Six spin-polarized electrons on Haldane's sphere at 2l = 13 with softened Coulomb repulsion in the n = 1 level

N = 6 spin-polarized electrons share the 14 orbitals of one Landau level on a sphere, a finite shell with l = 13/2. That is the value 2l = 2 N + 1 of the anti-Pfaffian ν = 1/2 state. With n_m the number of pairs of angular momentum 2l − m (m odd), and Haldane's pseudopotentials V_m as coefficients,
H = 0.2596 n₁ + 0.2372 n₃ + 0.2205 n₅ + 0.2086 n₇ + 0.2007 n₉ + 0.196 n₁₁ + 0.194 n₁₃.
These are the rounded values for 1/√(r² + 9) (in units of e²/εℓ) in the n = 1 Landau level, with r the chord in magnetic lengths ℓ and radius √(11/2). There is no neutralizing background. Bound the ground-state energy E.

Bounds are rounded outwards (lower ones down, upper ones up), and the certificate's constant down. Gaps come from the printed numbers.

The 7 numbers n_m ≥ 0 sum to 15. Spread evenly over the pair states they give 3.4470, the mean energy of all 3,003 states. The occupations 11000000111100 of the L_z orbitals give E ≤ 3.3852. An unrestricted determinant (0.1 s) gives E ≤ 3.3808. The best vector in 151 occupation states (10 ms) gives E ≤ 3.3623. Gaps to the best upper bound are given as shares of the 0.0847 gained below that mean.

Minimizing ⟨H⟩ over mean n_m, under conditions that every state obeys, bounds E from below. The rank-k density multipole has the square G_k = 6 + 2 Σ R_k(m) n_m ≥ 0, where the 6j symbol in R_k(m) = 14(−1)^m{13/2 13/2 13−m; 13/2 13/2 k} makes it a polynomial in x = (13 − m)(14 − m)/97.5 − 1: R₁ = x, R₂ = (195 x² + 2 x − 65)/128.
With G₁ alone, the minimum 3.3470 has n₃ = 45/19 and n₅ = 240/19, where R₁ ≈ 0.128, −0.262 and G₁ = 0. Dually, with rounded multipliers, every V_m ≥ 0.2316 + 0.0428 R₁, and Σ R_k n_m ≥ −3, so E ≥ 15·0.2316 − 3·0.0428 ≥ 3.3456.
With G₁ and G₂ alone, the minimum 3.3592 has n₁ ≈ 2.78, n₅ = 52/7 and n₇ = 91/19, where R₂ ≈ 0.050, −0.408, −0.023 and G₁ = G₂ = 0. Dually, again with rounded multipliers, every V_m ≥ 0.2333 + 0.0434 R₁ + 0.0038 R₂, so E ≥ 15·0.2333 − 3·0.0472 ≥ 3.3579.
With G₁, …, G₅ alone, the minimum 3.3593 has n₁ ≈ 2.59, n₃ ≈ 0.727, n₅ ≈ 6.53 and n₇ ≈ 5.16, where R₅ ≈ −0.400, 0.326, −0.350, 0.016 and G₁ = G₂ = G₅ = 0.
Each row gives the bound, and the multipole that its minimum violates most, both from unrounded n_m.
conditions | E ≥ | gap | worst multipole | time
G_k, k ≤ 1 | 3.3470 | 18% | G₂ = −6.6 | <1 ms
G_k, k ≤ 2 | 3.3592 | 3.7% | G₅ = −1.3 | <1 ms
G_k, k ≤ 3 | 3.3592 | 3.7% | G₅ = −1.3 | <1 ms
G_k, k ≤ 4 | 3.3592 | 3.7% | G₅ = −1.3 | <1 ms
G_k, k ≤ 5 | 3.3593 | 3.5% | G₁₁ = −0.47 | <1 ms
G_k, k ≤ 6 | 3.3593 | 3.5% | G₁₁ = −0.47 | <1 ms
G_k, k ≤ 8 | 3.3593 | 3.5% | G₁₁ = −0.47 | <1 ms
G_k, k ≤ 10 | 3.3593 | 3.5% | G₁₁ = −0.47 | 1 ms
G_k, k ≤ 12 | 3.3593 | 3.5% | all ≥ 0 | 1 ms
Onsager's choice, subtracting the potential's own multipole expansion, gives 3.3583 (gap 4.7%).

A rounded certificate for the full linear program subtracts
0.02167 G₁ + 0.00189 G₂ + 0.00004 G₅ + 0.00009 G₁₁
from H, leaving the constant −0.142140 and pair energies ≥ 0.233422. So E ≥ 15·0.233422 − 0.142140 ≥ 3.3591. The best trial state's excess of 0.0032 over that sits, by unrounded values, in G₂ (76%), G₁₁ (8%), G₅ (5%) and n₁₁ (3%), with the other 8% in smaller terms. The unrounded certificate, which isn't printed, proves the stronger 3.3593.

For cubic O, O†O + OO† has no three-body part, so it constrains the n_m too. Its positivity for O = a†a†a† (T1: 15 blocks up to 2×2, 20 ms) gives 3.3599 (gap 2.8%). Adding O = a†a†a (T2: 19 blocks up to 7×7, 60 ms) gives 3.3610 (gap 1.5%). In all, 3.3610 ≤ E ≤ 3.3623, with the lower bound from the run with T2, whose own certificate isn't printed.

The mean n_m at each optimum, and the structure factor from all the unrounded n_m (uncertified):
m | x | spread evenly | linear program | + T1, T2 | best trial
1 | 0.60 | 4.12 | 2.55 | 1.02 | 1.79
3 | 0.13 | 3.46 | 0.71 | 5.64 | 3.65
5 | −0.26 | 2.80 | 6.91 | 3.56 | 5.02
7 | −0.57 | 2.14 | 4.52 | 2.42 | 2.36
9 | −0.79 | 1.48 | 0.31 | 1.38 | 1.15
11 | −0.94 | 0.82 | 0 | 0.88 | 0.86
13 | −1.00 | 0.16 | 0 | 0.11 | 0.16
G_k/6 for k = 1, …, 12, linear program: 0, 0, 2.05, 0.49, 0, 1.04, 1.16, 1.02, 0.73, 0.12, 0, 0.49.
+ T1, T2: 0.00, 0.09, 0.96, 1.34, 1.18, 0.83, 0.55, 0.39, 0.48, 0.43, 0.54, 0.58.
Best trial: 0, 0.20, 1.16, 1.16, 0.64, 0.80, 0.90, 0.67, 0.46, 0.31, 0.45, 0.62.

Adding ⟨H⟩ ≤ 3.3623 and extremizing each quantity proves that every ground state has 0.53 ≤ ⟨n₁⟩ ≤ 2.54, 1.67 ≤ ⟨n₃⟩ ≤ 7.25, 2.73 ≤ ⟨G₃⟩ ≤ 9.50 and G₁ ≤ 0.0559. As L(L + 1) = 48.75 G₁, its angular momentum is L ≤ 1, out of a possible 24.